# Squares that vanish on the high-spin state: the three half-filled orbitals of FeB²⁺ at 1.69 Å, taken as a quartet

FeB²⁺, with its nuclei 1.69 Å apart along z. We keep 3 electrons in 3 localized ROHF/def2-TZVP orbitals of the quartet, and freeze the other 26. Half filled in the mean field: 1 = dxy(Fe), 2 = dx²−y²(Fe), 3 = dz²(Fe).

H = Σ h_pq E_pq + ½ Σ (pq|rs) (E_pq E_rs − δ_qr E_ps), where E_pq = a†_p↑ a_q↑ + a†_p↓ a_q↓. It is defined by these rounded integrals, in millihartree, with h_pq = h_qp and (pq|rs) = (qp|rs) = (rs|pq). Any others are zero.
h11 = −2770, h22 = −2770, h33 = −2592
(11|11) = 921, (11|22) = 882, (11|33) = 784, (22|22) = 921, (22|33) = 784, (33|33) = 803
(12|12) = 20, (13|13) = 38, (23|23) = 38

Proved bounds are rounded outwards. Means, estimates and other approximate numbers below are rounded one at a time, so a list of them can miss its exact total in the last digit, and one that shows as zero may just be small.

The determinant |↑↑↑⟩, with every spin up, is the only one with its spin, so it is an exact eigenstate. Its energy is E₀ = −2770 − 2770 − 2592 + 882 + 784 + 784 − 20 − 38 − 38 = −5778. Is it the lowest state of 3 electrons, and by how much? The aim is to decide that by writing H − E₀ as a sum of squares |A|² = A†A with nothing left over.

Diagonalizing in floating point finds no lower state, so try to prove that there is none.

## Which squares can appear

The squares must add up to zero in this state, so each A must annihilate it. Write E12 for E_pq with p = 1 and q = 2, n1 = E11 and T12 = E12 + E21. The state has no singlet pair to remove and no room to add one, so P_pp = a_p↓ a_p↑ and P_pq = a_q↓ a_p↑ + a_p↓ a_q↑ annihilate it, and so do their adjoints. No electron can move either, so E_pq − δ_pq annihilates it too. Operators that remove a triplet pair don't, so the repulsion of triplet pairs has to be disposed of in some other way. Between the pairs pq and rs it is (pr|qs) − (ps|qr), with the lower triangle
12: 862
13: 0, 746
23: 0, 0, 746

## Cancelling the triplet repulsion

Each electron has two partners, so for any symmetric matrix λ we may subtract λ(1) + λ(2) from the repulsion of every pair if we add 2 λ to h. With three orbitals, λ has just as many elements as the triplet matrix, and cancels it exactly. The diagonal needs λ_pp + λ_qq = (pp|qq) − (pq|pq), and the rest λ_pq = (pq|rr) − (pr|rq), where r is the third orbital:
λ11 = 431, λ22 = 431, λ33 = 315

What remains is H − E₀ = Σ M_xy P_x†P_y + f. Between the pairs pq and rs, M is half of (pr|qs) + (ps|qr) for the shifted repulsion:
P11: 59
P22: 20, 59
P33: 38, 38, 173
P12: 0, 0, 0, 20
P13: 0, 0, 0, 0, 38
P23: 0, 0, 0, 0, 0, 38
The one-electron part f vanishes in the high-spin state. With its highest level taken as zero, it is
f = 54 − 54 n3

## Paying for the one-electron part

Let N_s = Σ |P_pp|² + ½ Σ_{p<q} |P_pq|² count the singlet pairs. It equals (3.75 − S(S + 1))/2 for total spin S, and so does the same sum for the adjoints. Call the margin of a matrix the largest γ for which its quadratic form is still a sum of squares after subtracting γ N_s. It is the lowest eigenvalue between normalized pairs, which we round down and check exactly. M has the margin 39, but f favours pairing the electrons in its lowest eigenvectors, and has to be paid for first.

The squares of the adjoints supply one-electron terms. For different p, q and r,
P_pp P_pp† − P_pp† P_pp = 1 − n_p
P_pq P_pq† − P_pq† P_pq = 2 − n_p − n_q
P_pq P_pp† − P_pp† P_pq = −E_pq
P_rq P_rp† − P_rp† P_rq = −E_pq
So look for a symmetric Q with Σ Q_xy (P_y P_x† − P_x† P_y) = f, up to a multiple of the fixed number of electrons. Then what remains is Σ Q_xy P_y P_x† + Σ (M − Q)_xy P_x†P_y. The simplest solution pays for each level with its own P_pp, and for each hop with the P_pp of the lower of its two orbitals:
Q(P33, P33) = 54
Q has the margin 0 and M − Q has 39, so H − E₀ ≥ 39 N_s.

There are more unknowns than equations, so the other pairs can share the load. A numerical search for the largest total margin reaches about 39.0 (computed, not proved), and its rounded Q gains nothing over the simplest solution, so we keep the simplest one.

## Result

So it is proved that the multiplet with S = 3/2 is the only ground state of this Hamiltonian, as Hund's first rule would suggest, with the energy −5778 exactly, and that every other spin lies above it by at least the amount in the table. Only these orbitals take part, and they were optimized for one spin, so this doesn't settle the molecule's own spin.
The last column comes from diagonalizing in floating point, and isn't part of the proof.

| S | N_s | lower bound on its energy minus E₀ | computed |
| --- | --- | --- | --- |
| 1/2 | 1.5 | 58.5 | 77.0 |

# The same method for the three half-filled orbitals of FeB²⁺ at 2.60 Å, taken as a quartet

FeB²⁺, with its nuclei 2.60 Å apart along z. We keep 3 electrons in 3 localized ROHF/def2-TZVP orbitals of the quartet, and freeze the other 26. Half filled in the mean field: 1 = dxy(Fe), 2 = dx²−y²(Fe), 3 = dz²(Fe).

H = Σ h_pq E_pq + ½ Σ (pq|rs) (E_pq E_rs − δ_qr E_ps), where E_pq = a†_p↑ a_q↑ + a†_p↓ a_q↓. It is defined by these rounded integrals, in millihartree, with h_pq = h_qp and (pq|rs) = (qp|rs) = (rs|pq). Any others are zero.
h11 = −2575, h22 = −2575, h33 = −2448
(11|11) = 891, (11|22) = 854, (11|33) = 793, (22|22) = 891, (22|33) = 793, (33|33) = 848
(12|12) = 19, (13|13) = 38, (23|23) = 38

The determinant |↑↑↑⟩, with every spin up, is the only one with its spin, so it is an exact eigenstate. Its energy is E₀ = −2575 − 2575 − 2448 + 854 + 793 + 793 − 19 − 38 − 38 = −5253. Is it the lowest state of 3 electrons, and by how much? The aim is to decide that by writing H − E₀ as a sum of squares |A|² = A†A with nothing left over.

Diagonalizing in floating point finds no lower state, so try to prove that there is none.

## Which squares can appear

The state has no singlet pair to remove and no room to add one, so P_pp = a_p↓ a_p↑ and P_pq = a_q↓ a_p↑ + a_p↓ a_q↑ annihilate it, and so do their adjoints. Operators that remove a triplet pair don't, so the repulsion of triplet pairs has to be disposed of in some other way. Between the pairs pq and rs it is (pr|qs) − (ps|qr), with the lower triangle
12: 835
13: 0, 755
23: 0, 0, 755

## Cancelling the triplet repulsion

Each electron has two partners, so for any symmetric matrix λ we may subtract λ(1) + λ(2) from the repulsion of every pair if we add 2 λ to h. The diagonal needs λ_pp + λ_qq = (pp|qq) − (pq|pq), and the rest λ_pq = (pq|rr) − (pr|rq), where r is the third orbital:
λ11 = 417.5, λ22 = 417.5, λ33 = 337.5

What remains is H − E₀ = Σ M_xy P_x†P_y + f. Between the pairs pq and rs, M is half of (pr|qs) + (ps|qr) for the shifted repulsion:
P11: 56
P22: 19, 56
P33: 38, 38, 173
P12: 0, 0, 0, 19
P13: 0, 0, 0, 0, 38
P23: 0, 0, 0, 0, 0, 38
The one-electron part f vanishes in the high-spin state. With its highest level taken as zero, it is
f = 33 − 33 n3

## Paying for the one-electron part

Let N_s = Σ |P_pp|² + ½ Σ_{p<q} |P_pq|² count the singlet pairs. It equals (3.75 − S(S + 1))/2 for total spin S, and so does the same sum for the adjoints. M has the margin 37, but f favours pairing the electrons in its lowest eigenvectors, and has to be paid for first.

The simplest solution pays for each level with its own P_pp, and for each hop with the P_pp of the lower of its two orbitals:
Q(P33, P33) = 33
Q has the margin 0 and M − Q has 37, so H − E₀ ≥ 37 N_s.

A numerical search for the largest total margin reaches about 37.0 (computed, not proved), and its rounded Q gains nothing over the simplest solution, so we keep the simplest one.

## Result

So it is proved that the multiplet with S = 3/2 is the only ground state of this Hamiltonian, as Hund's first rule would suggest, with the energy −5253 exactly, and that every other spin lies above it by at least the amount in the table. Only these orbitals take part, and they were optimized for one spin, so this doesn't settle the molecule's own spin.
The last column comes from diagonalizing in floating point, and isn't part of the proof.

| S | N_s | lower bound on its energy minus E₀ | computed |
| --- | --- | --- | --- |
| 1/2 | 1.5 | 55.5 | 75.0 |

# The same method for the three half-filled orbitals of FeB²⁺ at 3.65 Å, taken as a quartet

FeB²⁺, with its nuclei 3.65 Å apart along z. We keep 3 electrons in 3 localized ROHF/def2-TZVP orbitals of the quartet, and freeze the other 26. Half filled in the mean field: 1 = dxy(Fe), 2 = dx²−y²(Fe), 3 = dz²(Fe).

H = Σ h_pq E_pq + ½ Σ (pq|rs) (E_pq E_rs − δ_qr E_ps), where E_pq = a†_p↑ a_q↑ + a†_p↓ a_q↓. It is defined by these rounded integrals, in millihartree, with h_pq = h_qp and (pq|rs) = (qp|rs) = (rs|pq). Any others are zero.
h11 = −2508, h22 = −2508, h33 = −2398
(11|11) = 884, (11|22) = 847, (11|33) = 798, (22|22) = 884, (22|33) = 798, (33|33) = 865
(12|12) = 19, (13|13) = 38, (23|23) = 38

The determinant |↑↑↑⟩, with every spin up, is the only one with its spin, so it is an exact eigenstate. Its energy is E₀ = −2508 − 2508 − 2398 + 847 + 798 + 798 − 19 − 38 − 38 = −5066. Is it the lowest state of 3 electrons, and by how much? The aim is to decide that by writing H − E₀ as a sum of squares |A|² = A†A with nothing left over.

Diagonalizing in floating point finds no lower state, so try to prove that there is none.

## Which squares can appear

The state has no singlet pair to remove and no room to add one, so P_pp = a_p↓ a_p↑ and P_pq = a_q↓ a_p↑ + a_p↓ a_q↑ annihilate it, and so do their adjoints. Operators that remove a triplet pair don't, so the repulsion of triplet pairs has to be disposed of in some other way. Between the pairs pq and rs it is (pr|qs) − (ps|qr), with the lower triangle
12: 828
13: 0, 760
23: 0, 0, 760

## Cancelling the triplet repulsion

Each electron has two partners, so for any symmetric matrix λ we may subtract λ(1) + λ(2) from the repulsion of every pair if we add 2 λ to h. The diagonal needs λ_pp + λ_qq = (pp|qq) − (pq|pq), and the rest λ_pq = (pq|rr) − (pr|rq), where r is the third orbital:
λ11 = 414, λ22 = 414, λ33 = 346

What remains is H − E₀ = Σ M_xy P_x†P_y + f. Between the pairs pq and rs, M is half of (pr|qs) + (ps|qr) for the shifted repulsion:
P11: 56
P22: 19, 56
P33: 38, 38, 173
P12: 0, 0, 0, 19
P13: 0, 0, 0, 0, 38
P23: 0, 0, 0, 0, 0, 38
The one-electron part f vanishes in the high-spin state. With its highest level taken as zero, it is
f = 26 − 26 n3

## Paying for the one-electron part

Let N_s = Σ |P_pp|² + ½ Σ_{p<q} |P_pq|² count the singlet pairs. It equals (3.75 − S(S + 1))/2 for total spin S, and so does the same sum for the adjoints. M has the margin 37, but f favours pairing the electrons in its lowest eigenvectors, and has to be paid for first.

The simplest solution pays for each level with its own P_pp, and for each hop with the P_pp of the lower of its two orbitals:
Q(P33, P33) = 26
Q has the margin 0 and M − Q has 37, so H − E₀ ≥ 37 N_s.

A numerical search for the largest total margin reaches about 37.0 (computed, not proved), and its rounded Q gains nothing over the simplest solution, so we keep the simplest one.

## Result

So it is proved that the multiplet with S = 3/2 is the only ground state of this Hamiltonian, as Hund's first rule would suggest, with the energy −5066 exactly, and that every other spin lies above it by at least the amount in the table. Only these orbitals take part, and they were optimized for one spin, so this doesn't settle the molecule's own spin.
The last column comes from diagonalizing in floating point, and isn't part of the proof.

| S | N_s | lower bound on its energy minus E₀ | computed |
| --- | --- | --- | --- |
| 1/2 | 1.5 | 55.5 | 75.0 |

# The same method for the three half-filled orbitals of BeSi⁻ at 4.05 Å, taken as a quartet

BeSi⁻, with its nuclei 4.05 Å apart along z. We keep 3 electrons in 3 localized ROHF/cc-pVDZ orbitals of the quartet, and freeze the other 16. Half filled in the mean field: 1 = pz(Si), 2 = px(Si), 3 = py(Si).

H = Σ h_pq E_pq + ½ Σ (pq|rs) (E_pq E_rs − δ_qr E_ps), where E_pq = a†_p↑ a_q↑ + a†_p↓ a_q↓. It is defined by these rounded integrals, in millihartree, with h_pq = h_qp and (pq|rs) = (qp|rs) = (rs|pq). Any others are zero.
h11 = −583, h22 = −600, h33 = −600
(11|11) = 305, (11|22) = 281, (11|33) = 281, (22|22) = 331, (22|33) = 294, (33|33) = 331
(12|12) = 17, (13|13) = 17, (23|23) = 18

The determinant |↑↑↑⟩, with every spin up, is the only one with its spin, so it is an exact eigenstate. Its energy is E₀ = −583 − 600 − 600 + 281 + 281 + 294 − 17 − 17 − 18 = −979. Is it the lowest state of 3 electrons, and by how much? The aim is to decide that by writing H − E₀ as a sum of squares |A|² = A†A with nothing left over.

Diagonalizing in floating point finds no lower state, so try to prove that there is none.

## Which squares can appear

The state has no singlet pair to remove and no room to add one, so P_pp = a_p↓ a_p↑ and P_pq = a_q↓ a_p↑ + a_p↓ a_q↑ annihilate it, and so do their adjoints. Operators that remove a triplet pair don't, so the repulsion of triplet pairs has to be disposed of in some other way. Between the pairs pq and rs it is (pr|qs) − (ps|qr), with the lower triangle
12: 264
13: 0, 264
23: 0, 0, 276

## Cancelling the triplet repulsion

Each electron has two partners, so for any symmetric matrix λ we may subtract λ(1) + λ(2) from the repulsion of every pair if we add 2 λ to h. The diagonal needs λ_pp + λ_qq = (pp|qq) − (pq|pq), and the rest λ_pq = (pq|rr) − (pr|rq), where r is the third orbital:
λ11 = 126, λ22 = 138, λ33 = 138

What remains is H − E₀ = Σ M_xy P_x†P_y + f. Between the pairs pq and rs, M is half of (pr|qs) + (ps|qr) for the shifted repulsion:
P11: 53
P22: 17, 55
P33: 17, 18, 55
P12: 0, 0, 0, 17
P13: 0, 0, 0, 0, 17
P23: 0, 0, 0, 0, 0, 18
The one-electron part f vanishes in the high-spin state. With its highest level taken as zero, it is
f = 7 − 7 n1

## Paying for the one-electron part

Let N_s = Σ |P_pp|² + ½ Σ_{p<q} |P_pq|² count the singlet pairs. It equals (3.75 − S(S + 1))/2 for total spin S, and so does the same sum for the adjoints. M has the margin 34, but f favours pairing the electrons in its lowest eigenvectors, and has to be paid for first.

The simplest solution pays for each level with its own P_pp, and for each hop with the P_pp of the lower of its two orbitals:
Q(P11, P11) = 7
Q has the margin 0 and M − Q has 31.9, so H − E₀ ≥ 31.9 N_s.

A numerical search for the largest total margin reaches about 34.0 (computed, not proved), and its rounded Q is
Q(P11, P11) = 8, Q(P22, P22) = 1, Q(P33, P33) = 1, Q(P11, P22) = 3, Q(P11, P33) = 3, Q(P22, P33) = 1
Q has the margin −0.2 and M − Q has 34, so H − E₀ ≥ 33.8 N_s.

## Result

So it is proved that the multiplet with S = 3/2 is the only ground state of this Hamiltonian, as Hund's first rule would suggest, with the energy −979 exactly, and that every other spin lies above it by at least the amount in the table. Only these orbitals take part, and they were optimized for one spin, so this doesn't settle the molecule's own spin.
The last column comes from diagonalizing in floating point, and isn't part of the proof.

| S | N_s | lower bound on its energy minus E₀ | computed |
| --- | --- | --- | --- |
| 1/2 | 1.5 | 50.7 | 51.0 |

# The same method for the π electrons of the radical cation of formaldonitrone with its C–H5 bond stretched to 2.55 Å

CH₃NO⁺, the radical cation of formaldonitrone (SMILES C=[NH+][O-]), with its C–H5 bond stretched from 1.09 to 2.55 Å. Bond lengths in Å: C–N 1.32; N–O 1.22. We keep 3 electrons in 3 localized ROHF/cc-pVDZ orbitals of the doublet, and freeze the other 20. Filled in the mean field: 1 = π(C–N–O). Half filled: 2 = p(C) − p(O). Empty: 3 = π*(C–N).

H = Σ h_pq E_pq + ½ Σ (pq|rs) (E_pq E_rs − δ_qr E_ps), where E_pq = a†_p↑ a_q↑ + a†_p↓ a_q↓. It is defined by these rounded integrals, in units of 10 millihartree, with h_pq = h_qp and (pq|rs) = (qp|rs) = (rs|pq). Any others are zero.
h11 = −177, h22 = −151, h33 = −113, h12 = 10, h13 = 14, h23 = 6
(11|11) = 54, (11|22) = 42, (11|33) = 44, (22|22) = 66, (22|33) = 33, (33|33) = 53
(12|12) = 8, (13|13) = 10, (23|23) = 6
(11|12) = 3, (11|13) = −10, (11|23) = −4, (22|12) = −13, (22|13) = −2, (22|23) = −10, (33|12) = 7, (33|13) = 1, (33|23) = 5
(12|13) = −1, (12|23) = 4, (13|23) = 5

The determinant |↑↑↑⟩, with every spin up, is the only one with its spin, so it is an exact eigenstate. Its energy is E₀ = −177 − 151 − 113 + 42 + 44 + 33 − 8 − 10 − 6 = −346. Is it the lowest state of 3 electrons, and by how much? The aim is to decide that by writing H − E₀ as a sum of squares |A|² = A†A with nothing left over.

Let E be the lowest energy. Diagonalizing in floating point puts it below E₀, so first prove that.

## A trial state

H is small enough to diagonalize numerically, so we use the ground state and its energy to choose a short trial state, allowing up to seven configurations and 26 determinants in all. For an upper bound, mix these configurations, where |2↑0⟩ means a†_1↑ a†_1↓ a†_2↑ acting on the vacuum, and so on:
φ1 = |2↑0⟩
φ2 = |0↑2⟩
φ3 = |↑↓↑⟩ − |↓↑↑⟩
φ4 = |20↑⟩
The determinant |2↑0⟩ has the energy −2·177 − 151 + 54 + 2·42 − 8 = −375. By the Slater–Condon rules, the lower triangle of ⟨φi|H + 375|φj⟩ is
φ1: 0
φ2: 10, 111
φ3: 6, −17, 106
φ4: −1, 1, 35, 40
Take ψ = 10 φ1 − φ2 − φ3 + φ4. Then ⟨ψ|H + 375|ψ⟩ = −189 and ⟨ψ|ψ⟩ = 104, so E ≤ −375 − 189/104 ≤ −376.81.

That is at least 30.81 below E₀, so the high-spin state isn't the ground state, and something must be left over. The same squares will then bound how much lower the other spins can be.

## Which squares can appear

The state has no singlet pair to remove and no room to add one, so P_pp = a_p↓ a_p↑ and P_pq = a_q↓ a_p↑ + a_p↓ a_q↑ annihilate it, and so do their adjoints. Operators that remove a triplet pair don't, so the repulsion of triplet pairs has to be disposed of in some other way. Between the pairs pq and rs it is (pr|qs) − (ps|qr), with the lower triangle
12: 34
13: −3, 34
23: 6, 2, 27

## Cancelling the triplet repulsion

Each electron has two partners, so for any symmetric matrix λ we may subtract λ(1) + λ(2) from the repulsion of every pair if we add 2 λ to h. The diagonal needs λ_pp + λ_qq = (pp|qq) − (pq|pq), and the rest λ_pq = (pq|rr) − (pr|rq), where r is the third orbital:
λ11 = 20.5, λ22 = 13.5, λ33 = 13.5, λ12 = 2, λ13 = −6, λ23 = −3

What remains is H − E₀ = Σ M_xy P_x†P_y + f. Between the pairs pq and rs, M is half of (pr|qs) + (ps|qr) for the shifted repulsion:
P11: 13
P22: 8, 39
P33: 10, 6, 26
P12: 1, −15, 5, 8
P13: −4, 4, 7, −1, 10
P23: −1, −7, 8, 4, 5, 6
The one-electron part f vanishes in the high-spin state. With its highest level taken as zero, it is
f = 88 − 50 n1 − 38 n2 + 14 T12 + 2 T13

## Paying for the one-electron part

Let N_s = Σ |P_pp|² + ½ Σ_{p<q} |P_pq|² count the singlet pairs. It equals (3.75 − S(S + 1))/2 for total spin S, and so does the same sum for the adjoints. M has the margin −1, but f favours pairing the electrons in its lowest eigenvectors, and has to be paid for first.

The simplest solution pays for each level with its own P_pp, and for each hop with the P_pp of the lower of its two orbitals:
Q(P11, P11) = 50, Q(P22, P22) = 38, Q(P11, P12) = −14, Q(P11, P13) = −2
Q has the margin −7.02 and M − Q has −49.59, so H − E₀ ≥ −56.61 N_s.

A numerical search for the largest total margin reaches about −21.13 (computed, not proved), and its rounded Q is
Q(P11, P11) = 33.2, Q(P22, P22) = 21.4, Q(P33, P33) = 0.7, Q(P12, P12) = 17.8, Q(P13, P13) = 0.5, Q(P23, P23) = 0.3, Q(P11, P22) = 6.6, Q(P11, P33) = 4.3, Q(P11, P12) = 0.5, Q(P11, P13) = −3.3, Q(P11, P23) = −0.7, Q(P22, P33) = −0.1, Q(P22, P12) = −14.8, Q(P22, P23) = −0.6, Q(P33, P12) = 1.4, Q(P33, P13) = −0.4, Q(P33, P23) = 0.1, Q(P12, P13) = 0.5, Q(P12, P23) = 1.7, Q(P13, P23) = 0.3
Q has the margin −0.13 and M − Q has −21.25, so H − E₀ ≥ −21.38 N_s.

## Result

So it is proved that the ground state of this Hamiltonian lies between 30.81 and 32.07 below the high-spin state, and that each spin obeys the bound in the table.
The last column comes from diagonalizing in floating point, and isn't part of the proof.

| S | N_s | lower bound on its energy minus E₀ | computed |
| --- | --- | --- | --- |
| 1/2 | 1.5 | −32.07 | −31.39 |

# The same method for the four half-filled orbitals of FeOF⁻ with its Fe–O bond stretched to 2.40 Å, taken as a quintet

FeOF⁻, bent to 120°, with its Fe–O bond stretched from 1.63 to 2.40 Å. It lies in the xy plane. We keep 4 electrons in 4 localized ROHF/def2-SVP orbitals of the quintet, and freeze the other 40. Half filled in the mean field: 1 = d(Fe), 2 = dyz(Fe), 3 = d′(Fe), 4 = d′′(Fe). Only the repulsion integrals that round to at least 3 millihartree in size are kept, and the mean field of the others is included in h.

H = Σ h_pq E_pq + ½ Σ (pq|rs) (E_pq E_rs − δ_qr E_ps), where E_pq = a†_p↑ a_q↑ + a†_p↓ a_q↓. It is defined by these rounded integrals, in millihartree, with h_pq = h_qp and (pq|rs) = (qp|rs) = (rs|pq). Any others are zero.
h11 = −2946, h22 = −2952, h33 = −2918, h44 = −2876, h13 = −2, h14 = 8, h34 = −7
(11|11) = 922, (11|22) = 870, (11|33) = 860, (11|44) = 848, (22|22) = 933, (22|33) = 863, (22|44) = 850, (33|33) = 914, (33|44) = 845, (44|44) = 923
(12|12) = 29, (13|13) = 29, (14|14) = 37, (23|23) = 30, (24|24) = 39, (34|34) = 36
(11|13) = 3, (11|34) = 14, (22|13) = −11, (22|14) = 9, (22|34) = −9, (33|13) = 3, (33|14) = −16, (44|13) = 12
(12|23) = 7, (12|24) = −6, (13|14) = −7, (13|34) = 7, (14|34) = −4, (23|24) = 4

The determinant |↑↑↑↑⟩, with every spin up, is the only one with its spin, so it is an exact eigenstate. Its energy is E₀ = −2946 − 2952 − 2918 − 2876 + 870 + 860 + 848 + 863 + 850 + 845 − 29 − 29 − 37 − 30 − 39 − 36 = −6756. Is it the lowest state of 4 electrons, and by how much? The aim is to decide that by writing H − E₀ as a sum of squares |A|² = A†A with nothing left over.

Diagonalizing in floating point finds no lower state, so try to prove that there is none.

## Which squares can appear

The state has no singlet pair to remove and no room to add one, so P_pp = a_p↓ a_p↑ and P_pq = a_q↓ a_p↑ + a_p↓ a_q↑ annihilate it, and so do their adjoints. Operators that remove a triplet pair don't, so the repulsion of triplet pairs has to be disposed of in some other way. Between the pairs pq and rs it is (pr|qs) − (ps|qr), with the lower triangle
12: 841
13: 0, 831
14: 0, 21, 811
23: 18, 0, 0, 833
24: −15, 0, 0, −13, 811
34: 0, 23, 16, 0, 0, 809

## Cancelling the triplet repulsion

Each electron has three partners, so for any symmetric matrix λ we may subtract λ(1) + λ(2) from the repulsion of every pair if we add 3 λ to h. The least-squares choice is λ = (v − tr v/6)/2, where v_pq = Σ_r ((pq|rr) − (pr|rq)) is the mean field. Rounded, it is
λ11 = 419, λ22 = 420, λ33 = 414, λ44 = 393, λ13 = −1, λ14 = −4, λ34 = 4

That leaves a much smaller triplet repulsion w,
12: 2
13: 0, −2
14: 0, 17, −1
23: 17, 0, 0, −1
24: −19, 0, 0, −17, −2
34: 0, 19, 17, 0, 0, 2
Take w_pq,rs to be antisymmetric in p, q and in r, s. Up to one-electron terms, this repulsion is ¼ Σ w_pq,rs (E_rp − δ_rp)†(E_qs − δ_qs), summed over all four indices, which is a quadratic form in operators that annihilate the state. Its lowest eigenvalue is at least −9.6, so it becomes a sum of squares when 9.6 Σ |E_pq − δ_pq|² is added. That sum is four times the number of singlet pairs, so 38.4 comes off the energy of every singlet pair. The one-electron terms, ¾ Σ w_pr,qr E_pq, are −0.75 n1 − 0.75 n2 − 0.75 n3 − 0.75 n4, and they join h.

What remains is H − E₀ ≥ Σ M_xy P_x†P_y + f. Between the pairs pq and rs, M is half of (pr|qs) + (ps|qr) for the shifted repulsion, less 38.4 on the diagonal for each P_pp and 19.2 for each P_pq, as those have the squared norm 2:
P11: 45.6
P22: 29, 54.6
P33: 29, 30, 47.6
P44: 37, 39, 36, 98.6
P12: 0, 0, 0, 0, 10.8
P13: 4, 7, 4, −4, 0, 8.8
P14: 4, −6, 7, 4, 0, 1.5, 17.3
P23: 0, 0, 0, 0, −1.5, 0, 0, 10.3
P24: 0, 0, 0, 0, 3.5, 0, 0, −4.5, 18.8
P34: −7, 4, −4, −4, 0, −2.5, 4.5, 0, 0, 17.8
The one-electron part f vanishes in the high-spin state. With its highest level taken as zero, it is
f = 50 − 13 n1 − 16 n2 − 21 n4 − 5 T13 − 4 T14 + 5 T34

## Paying for the one-electron part

Let N_s = Σ |P_pp|² + ½ Σ_{p<q} |P_pq|² count the singlet pairs. It equals (6 − S(S + 1))/2 for total spin S, and so does the same sum for the adjoints. M has the margin 2.7, but f favours pairing the electrons in its lowest eigenvectors, and has to be paid for first.

The simplest solution pays for each level with its own P_pp, and for each hop with the P_pp of the lower of its two orbitals:
Q(P11, P11) = 13, Q(P22, P22) = 16, Q(P44, P44) = 21, Q(P11, P13) = 5, Q(P44, P14) = 4, Q(P44, P34) = −5
Q has the margin −3.4 and M − Q has −6, so H − E₀ ≥ −9.4 N_s.

A numerical search for the largest total margin reaches about 2.7 (computed, not proved), and its rounded Q is
Q(P11, P11) = 8, Q(P44, P44) = 6, Q(P12, P12) = 6, Q(P14, P14) = 4, Q(P23, P23) = 2, Q(P24, P24) = 13, Q(P34, P34) = 3, Q(P11, P14) = 4, Q(P11, P34) = 1, Q(P44, P34) = −1, Q(P12, P23) = 2, Q(P14, P34) = 3, Q(P23, P24) = −4
Q has the margin −0.3 and M − Q has 1.8, so H − E₀ ≥ 1.5 N_s.

## Result

So it is proved that the multiplet with S = 2 is the only ground state of this Hamiltonian, as Hund's first rule would suggest, with the energy −6756 exactly, and that every other spin lies above it by at least the amount in the table. Only these orbitals take part, and they were optimized for one spin, so this doesn't settle the molecule's own spin.
The last column comes from diagonalizing in floating point, and isn't part of the proof.

| S | N_s | lower bound on its energy minus E₀ | computed |
| --- | --- | --- | --- |
| 1 | 2 | 3 | 111.8 |
| 0 | 3 | 4.5 | 158.7 |